A semiclassical series with a proved remainder for a deep well on the line

(a) A particle on the line has H = −d²/dx² + V with V = g²F² and F = 2e^x − 2 + e^(−x) − e^(−2x) (ħ²/2m = 1). E₀ is its lowest energy. Enclose E₀ for every g > 0.
(b) As in (a), with F = e^x − 1 + 2e^(−x) − 2e^(−2x).

Bounds are rounded outwards (lower ones down, upper ones up). Percentage gaps come from the rounded numbers as printed.

(a) Put y = e^(−x) > 0, so that y′ = −y.

If exp(−∫W) decays, E₀ lies between the extremes of the local energy U = V + W′ − W². With W = gF + W₁, U = g(F′ − 2FW₁) + A, where A = W₁′ − W₁². F grows while the corrections stay bounded, so the decay is assured.

Here F′ = 2y² − y + 2/y, which is 3 where F = 0. W₁ = −(2y² + y − 2)/(2(y² + 2)) makes the bracket equal to that everywhere, and A = −(4y⁴ + 6y³ − 31y² − 8y + 4)/(4(y² + 2)²). Now
  (y² + 2)²(A + 9/8) = y⁴/8 − 3y³/2 + 49y²/4 + 2y + 7/2 = (1/8)y²(y − 6)² + 31y²/4 + 2y + 7/2 ≥ 0
  (y² + 2)²(3/4 − A) = 7y⁴/4 + 3y³/2 − 19y²/4 − 2y + 4 = (y − 1)²(7y²/4 + 5y + 7/2) + 1/2 ≥ 0
so 3g − 9/8 ≤ E₀ ≤ 3g + 3/4.

At three couplings, the last bounds on E₀ and their gap as a share of the energy itself are
g | lower | upper | numerical (uncertified) | gap
1 | 1.87 | 3.75 | 3.58 | 53%
4 | 10.87 | 12.75 | 12.65 | 15%
16 | 46.87 | 48.75 | 48.68 | 3.9%

(b) Here F′ = 4y² − 2y + 1/y, which is 3 where F = 0. W₁ = −(4y² + 2y − 1)/(2(2y² + 1)) makes the bracket equal to that everywhere, and A = −(16y⁴ + 24y³ − 28y² − 8y + 1)/(4(2y² + 1)²). Now
  (2y² + 1)²(A + 5/4) = y⁴ − 6y³ + 12y² + 2y + 1 = y²(y − 3)² + 3y² + 2y + 1 ≥ 0
  (2y² + 1)²(3/4 − A) = 7y⁴ + 6y³ − 4y² − 2y + 1 = (y − 1/2)²(7y² + 13y + 23/12) + (16/3)(y − 5/16)² ≥ 0
so 3g − 5/4 ≤ E₀ ≤ 3g + 3/4.

At three couplings, the last bounds on E₀ and their gap as a share of the energy itself are
g | lower | upper | numerical (uncertified) | gap
1 | 1.75 | 3.75 | 3.18 | 63%
4 | 10.75 | 12.75 | 12.00 | 17%
16 | 46.75 | 48.75 | 47.90 | 4.2%